Ten impenetrable particles of unequal masses

Point particles of masses 1, 4, 3, 1, 1, 4, 3, 4, 4 and 4 keep that order in a hard box of length 1. H = −Σ(1/mᵢ)∂ᵢ², and ψ vanishes at every contact, so this is a billiard in a 10-simplex. Bound its ground energy E, in units of π².

Bounds are rounded outwards (lower ones down, upper ones up). Percentages come from the printed bounds.

Equal masses m are free fermions with E = 385/m, and adding mass lowers E, so 385/4 ≤ E ≤ 385.

Let s₀, …, s₁₀ be the gaps. Their product φ is positive, and its local energy Hφ/φ, whose minimum is a lower bound (Barta), is 2/(s₀s₁) + 1/(2s₁s₂) + 2/(3s₂s₃) + 2/(s₃s₄) + 2/(s₄s₅) + 1/(2s₅s₆) + 2/(3s₆s₇) + 1/(2s₇s₈) + 1/(2s₈s₉) + 1/(2s₉s₁₀). Apply AM–GM with the weights (8, 3, 4, 6, 6, 3, 4, 3, 3, 5)/45. The resulting monomial is least at s = (8, 11, 7, 10, 12, 9, 7, 7, 6, 8, 5)/90, so π²E ≥ 8×45³/(5⁵·6¹⁸·7²¹·8²⁴·9⁹·10¹⁰·11¹¹·12³²·20⁵)^(1/45), or E ≥ 105.6.

Dropping the kinetic energy of every (k + 1)-th particle turns it into a wall that may stand anywhere. A block between walls costs e/length², and by Hölder the blocks together cost at least (Σ∛e)³. Unequal blocks are triangles and tetrahedra, certified by finite elements. Their e and all cube roots are rounded down.

k | frozen particles | blocks' masses and e | cost
1 | 1, 3, 5, 7, 9 | (4) 1/4; (1) 1; (4) 1/4; (4) 1/4; (4) 1/4 | (0.629 + 1 + 0.629 + 0.629 + 0.629)³ ≥ 43.46
1 | 2, 4, 6, 8, 10 | (1) 1; (3) 1/3; (1) 1; (3) 1/3; (4) 1/4 | (1 + 0.693 + 1 + 0.693 + 0.629)³ ≥ 64.72
2 | 1, 4, 7, 10 | (4, 3) 1.450; (1, 4) 2.812; (4, 4) 5/4 | (1.131 + 1.411 + 1.077)³ ≥ 47.39
2 | 2, 5, 8 | (1) 1; (3, 1) 3.111; (4, 3) 1.450; (4, 4) 5/4 | (1 + 1.459 + 1.131 + 1.077)³ ≥ 101.6
2 | 3, 6, 9 | (1, 4) 2.812; (1, 1) 5; (3, 4) 1.450; (4) 1/4 | (1.411 + 1.709 + 1.131 + 0.629)³ ≥ 116.2
3 | 1, 5, 9 | (4, 3, 1) 6.752; (4, 3, 4) 3.835; (4) 1/4 | (1.890 + 1.565 + 0.629)³ ≥ 68.11
3 | 2, 6, 10 | (1) 1; (3, 1, 1) 10.12; (3, 4, 4) 3.888 | (1 + 2.163 + 1.572)³ ≥ 106.1
3 | 3, 7 | (1, 4) 2.812; (1, 1, 4) 9.474; (4, 4, 4) 7/2 | (1.411 + 2.115 + 1.518)³ ≥ 128.3
3 | 4, 8 | (1, 4, 3) 6.896; (1, 4, 3) 6.896; (4, 4) 5/4 | (1.903 + 1.903 + 1.077)³ ≥ 116.4

Each particle moves in k of its k + 1 rows, so E ≥ 43.46 + 64.72 ≥ 108.1, E ≥ (47.39 + 101.6 + 116.2)/2 ≥ 132.5 and E ≥ (68.11 + 106.1 + 128.3 + 116.4)/3 ≥ 139.6. From above, try Πsᵃ, with a power a for each gap.

gap | adjacent Σ1/m | a | Σ(1/m)/(2a − 1) | mean s
s₀ | 1 | 3/2 | 1/2 | 4/43 = 0.093
s₁ | 1 + 1/4 = 5/4 | 7/4 | 1/2 | 4.5/43 = 0.105
s₂ | 1/4 + 1/3 = 7/12 | 5/4 | 7/18 | 3.5/43 = 0.081
s₃ | 1/3 + 1 = 4/3 | 7/4 | 8/15 | 4.5/43 = 0.105
s₄ | 1 + 1 = 2 | 2 | 2/3 | 5/43 = 0.116
s₅ | 1 + 1/4 = 5/4 | 7/4 | 1/2 | 4.5/43 = 0.105
s₆ | 1/4 + 1/3 = 7/12 | 5/4 | 7/18 | 3.5/43 = 0.081
s₇ | 1/3 + 1/4 = 7/12 | 5/4 | 7/18 | 3.5/43 = 0.081
s₈ | 1/4 + 1/4 = 1/2 | 5/4 | 1/3 | 3.5/43 = 0.081
s₉ | 1/4 + 1/4 = 1/2 | 5/4 | 1/3 | 3.5/43 = 0.081
s₁₀ | 1/4 | 1 | 1/4 | 3/43 = 0.070

With Σ(2a + 1) = 43 and the fourth column's sum, Dirichlet's integral gives π²E ≤ 42×41×(287/60)/4. A polynomial factor improves on it:

degree | terms | E ≤ | excess over 139.6 | time
0 | 1 | 208.7 | 49% | 8 ms
1 | 11 | 207.0 | 48% | 9 ms
2 | 66 | 190.1 | 36% | 20 ms
3 | 286 | 185.4 | 33% | 0.3 s

So 139.6 ≤ E ≤ 185.4, where the lower bound is that of k = 3. The last trial state has the mean gaps (0.095, 0.104, 0.082, 0.109, 0.124, 0.106, 0.082, 0.081, 0.077, 0.077, 0.063).